Anticommuting sets for the Majorana–Hubbard model on a tree of eight sites

The γᵢ are Hermitian, with γᵢγⱼ + γⱼγᵢ = 2δᵢⱼ, and act on 16 states, of both fermion parities. A string is a Hermitian product such as iγ₁γ₂, and squares to 1. Enclose the lowest eigenvalue E₀ of
  (a) H = −iγ₁γ₂ − iγ₂γ₃ + 2iγ₂γ₄ + 3iγ₄γ₅ + 3iγ₄γ₆ − iγ₆γ₇ + 3iγ₇γ₈ + 3γ₁γ₂γ₄γ₅ − 2γ₂γ₄γ₆γ₇ − 2γ₄γ₅γ₆γ₇
  (b) H = iγ₁γ₂ + iγ₂γ₃ + iγ₂γ₄ + iγ₄γ₅ + iγ₄γ₆ + iγ₆γ₇ + iγ₇γ₈ + 2γ₁γ₂γ₄γ₅ + 2γ₂γ₃γ₄γ₅ + 2γ₂γ₃γ₄γ₆

Bounds are rounded outwards (lower ones down, upper ones up). Percentages come from the rounded numbers as printed.

(a) Giving each term its own lowest eigenvalue, E₀ ≥ −21. These terms anticommute:
  iγ₁γ₂ with iγ₂γ₃, iγ₂γ₄, γ₂γ₄γ₆γ₇
  iγ₂γ₃ with iγ₂γ₄, γ₁γ₂γ₄γ₅, γ₂γ₄γ₆γ₇
  iγ₂γ₄ with iγ₄γ₅, iγ₄γ₆, γ₄γ₅γ₆γ₇
  iγ₄γ₅ with iγ₄γ₆, γ₂γ₄γ₆γ₇
  iγ₄γ₆ with iγ₆γ₇, γ₁γ₂γ₄γ₅
  iγ₆γ₇ with iγ₇γ₈
  iγ₇γ₈ with γ₂γ₄γ₆γ₇, γ₄γ₅γ₆γ₇
  γ₂γ₄γ₆γ₇ with γ₄γ₅γ₆γ₇
A sum Σ aP of mutually anticommuting strings squares to Σ a², so it is at least −√(Σ a²). Splitting the terms into such groups,
  −iγ₂γ₃ + 3γ₁γ₂γ₄γ₅ ≥ −√(1 + 9) = −√10
  2iγ₂γ₄ + 3iγ₄γ₅ + 3iγ₄γ₆ ≥ −√(4 + 9 + 9) = −√22
  −2γ₂γ₄γ₆γ₇ − 2γ₄γ₅γ₆γ₇ + 3iγ₇γ₈ ≥ −√(4 + 4 + 9) = −√17
  −iγ₁γ₂ − iγ₆γ₇ ≥ −2 (term by term)
and E₀ ≥ −2 − √10 − √17 − √22 ≥ −13.9758.

Putting a = ⟨P⟩ gives Σ⟨P⟩² ≤ 1 on any such set. These inequalities can be added with weights, even where the sets overlap. The weighted sets
  1 × {iγ₁γ₂, iγ₂γ₃, iγ₂γ₄}
  1 × {iγ₂γ₃, γ₁γ₂γ₄γ₅}
  6 × {iγ₂γ₄, iγ₄γ₅, iγ₄γ₆}
  4 × {iγ₄γ₆, γ₁γ₂γ₄γ₅}
  1 × {iγ₁γ₂, iγ₂γ₃, γ₂γ₄γ₆γ₇}
  2 × {iγ₆γ₇, iγ₇γ₈}
  5 × {iγ₇γ₈, γ₂γ₄γ₆γ₇, γ₄γ₅γ₆γ₇}
add up to 2⟨iγ₁γ₂⟩² + 3⟨iγ₂γ₃⟩² + 7⟨iγ₂γ₄⟩² + 6⟨iγ₄γ₅⟩² + 10⟨iγ₄γ₆⟩² + 2⟨iγ₆γ₇⟩² + 7⟨iγ₇γ₈⟩² + 5⟨γ₁γ₂γ₄γ₅⟩² + 6⟨γ₂γ₄γ₆γ₇⟩² + 5⟨γ₄γ₅γ₆γ₇⟩² ≤ 20. By Cauchy–Schwarz, with each squared coupling divided by its coefficient in that sum,
  ⟨H⟩² ≤ 20·(1/2 + 1/3 + 4/7 + 9/6 + 9/10 + 1/2 + 9/7 + 9/5 + 4/6 + 4/5) = 1240/7,
so E₀ ≥ −13.3096.

For an upper bound, start from the uniform mixture with iγ₁γ₂ = iγ₄γ₅ = iγ₇γ₈ = −1. With c = cos θ and s = sin θ, U = exp(iθG/2) has U†PU = cP + i·sPG if P anticommutes with G. Apply U in turn for
  G = iγ₆γ₈, c₁ = 21/29, s₁ = −20/29
  G = iγ₂γ₅, c₂ = 21/29, s₂ = 20/29
  G = γ₁γ₂γ₅γ₆, c₃ = 12/13, s₃ = 5/13
Only products of the fixed strings have nonzero means in the starting state, so ⟨iγ₁γ₂⟩ = −c₂ = −21/29, ⟨iγ₂γ₃⟩ = 0, ⟨iγ₂γ₄⟩ = −s₂c₃ = −240/377, ⟨iγ₄γ₅⟩ = −c₂c₃ = −252/377, ⟨iγ₄γ₆⟩ = −s₃ = −5/13, ⟨iγ₆γ₇⟩ = −s₁c₃ = 240/377, ⟨iγ₇γ₈⟩ = −c₁ = −21/29, ⟨γ₁γ₂γ₄γ₅⟩ = −c₃ = −12/13, ⟨γ₂γ₄γ₆γ₇⟩ = −s₁s₂ = 400/841, ⟨γ₄γ₅γ₆γ₇⟩ = −s₁c₂ = 420/841. This gives ⟨H⟩ = 21/29 + 2·(−240/377) + 3·(−252/377) + 3·(−5/13) − 240/377 + 3·(−21/29) + 3·(−12/13) − 2·(400/841) − 2·(420/841) ≤ −11.2365.

Hence −13.3096 ≤ E₀ ≤ −11.2365, a gap of 18% of the trial energy's depth below the spectrum's mean (at 0). Numerically (uncertified) E₀ ≈ −11.7013, so the lower bound has 78% of the slack. In the numerical ground state the sets have Σ⟨P⟩² ≈ 0.95, 0.93, 0.99, 0.87, 0.80, 0.91, 0.99. Equality in the bound would need, among other things, ⟨iγ₁γ₂⟩ ≈ 0.75, ⟨iγ₄γ₅⟩ ≈ −0.75 and ⟨γ₁γ₂γ₄γ₅⟩ ≈ −0.90, where that state has −0.51, −0.60 and −0.81.

(b) Term by term, E₀ ≥ −13. These terms anticommute:
  iγ₁γ₂ with iγ₂γ₃, iγ₂γ₄, γ₂γ₃γ₄γ₅, γ₂γ₃γ₄γ₆
  iγ₂γ₃ with iγ₂γ₄, γ₁γ₂γ₄γ₅
  iγ₂γ₄ with iγ₄γ₅, iγ₄γ₆
  iγ₄γ₅ with iγ₄γ₆, γ₂γ₃γ₄γ₆
  iγ₄γ₆ with iγ₆γ₇, γ₁γ₂γ₄γ₅, γ₂γ₃γ₄γ₅
  iγ₆γ₇ with iγ₇γ₈, γ₂γ₃γ₄γ₆
  γ₁γ₂γ₄γ₅ with γ₂γ₃γ₄γ₅
  γ₂γ₃γ₄γ₅ with γ₂γ₃γ₄γ₆
Grouping the terms,
  iγ₁γ₂ + iγ₂γ₃ + iγ₂γ₄ ≥ −√(1 + 1 + 1) = −√3
  iγ₄γ₅ + 2γ₂γ₃γ₄γ₆ ≥ −√(1 + 4) = −√5
  2γ₁γ₂γ₄γ₅ + 2γ₂γ₃γ₄γ₅ + iγ₄γ₆ ≥ −√(4 + 4 + 1) = −3
  iγ₆γ₇ + iγ₇γ₈ ≥ −√(1 + 1) = −√2
and E₀ ≥ −3 − √2 − √3 − √5 ≥ −8.3824.

The weighted sets
  3 × {iγ₂γ₃, γ₁γ₂γ₄γ₅}
  3 × {iγ₂γ₄, iγ₄γ₅, iγ₄γ₆}
  2 × {iγ₄γ₆, γ₁γ₂γ₄γ₅, γ₂γ₃γ₄γ₅}
  5 × {iγ₁γ₂, γ₂γ₃γ₄γ₅, γ₂γ₃γ₄γ₆}
  3 × {iγ₆γ₇, iγ₇γ₈}
add up to 5⟨iγ₁γ₂⟩² + 3⟨iγ₂γ₃⟩² + 3⟨iγ₂γ₄⟩² + 3⟨iγ₄γ₅⟩² + 5⟨iγ₄γ₆⟩² + 3⟨iγ₆γ₇⟩² + 3⟨iγ₇γ₈⟩² + 5⟨γ₁γ₂γ₄γ₅⟩² + 7⟨γ₂γ₃γ₄γ₅⟩² + 5⟨γ₂γ₃γ₄γ₆⟩² ≤ 16. By Cauchy–Schwarz,
  ⟨H⟩² ≤ 16·(1/5 + 1/3 + 1/3 + 1/3 + 1/5 + 1/3 + 1/3 + 4/5 + 4/7 + 4/5) = 1424/21,
so E₀ ≥ −8.2347.

For an upper bound, start from the state with iγ₂γ₄ = iγ₁γ₅ = iγ₇γ₈ = −1, iγ₃γ₆ = 1. Apply U in turn for
  G = iγ₃γ₄, c₁ = 4/5, s₁ = −3/5
  G = iγ₁γ₄, c₂ = 21/29, s₂ = 20/29
  G = iγ₆γ₈, c₃ = 24/25, s₃ = 7/25
Then ⟨iγ₁γ₂⟩ = −c₁s₂ = −16/29, ⟨iγ₂γ₃⟩ = s₁ = −3/5, ⟨iγ₂γ₄⟩ = −c₁c₂ = −84/145, ⟨iγ₄γ₅⟩ = −s₂ = −20/29, ⟨iγ₄γ₆⟩ = s₁c₂c₃ = −1512/3625, ⟨iγ₆γ₇⟩ = −s₃ = −7/25, ⟨iγ₇γ₈⟩ = −c₃ = −24/25, ⟨γ₁γ₂γ₄γ₅⟩ = −c₁ = −4/5, ⟨γ₂γ₃γ₄γ₅⟩ = s₁s₂ = −12/29, ⟨γ₂γ₃γ₄γ₆⟩ = −c₂c₃ = −504/725. This gives ⟨H⟩ = −16/29 − 3/5 − 84/145 − 20/29 − 1512/3625 − 7/25 − 24/25 + 2·(−4/5) + 2·(−12/29) + 2·(−504/725) ≤ −7.8957.

Hence −8.2347 ≤ E₀ ≤ −7.8957, a gap of 4.3% of the trial energy's depth below the spectrum's mean (at 0). Numerically E₀ ≈ −8.0284, so the lower bound has 61% of the slack. In the ground state the sets have Σ⟨P⟩² ≈ 0.97, 0.98, 0.99, 0.97, 0.95. Equality in the bound would need, among other things, ⟨iγ₆γ₇⟩ ≈ −0.65, ⟨γ₂γ₃γ₄γ₆⟩ ≈ −0.78 and ⟨γ₁γ₂γ₄γ₅⟩ ≈ −0.78, where that state has −0.45, −0.69 and −0.74.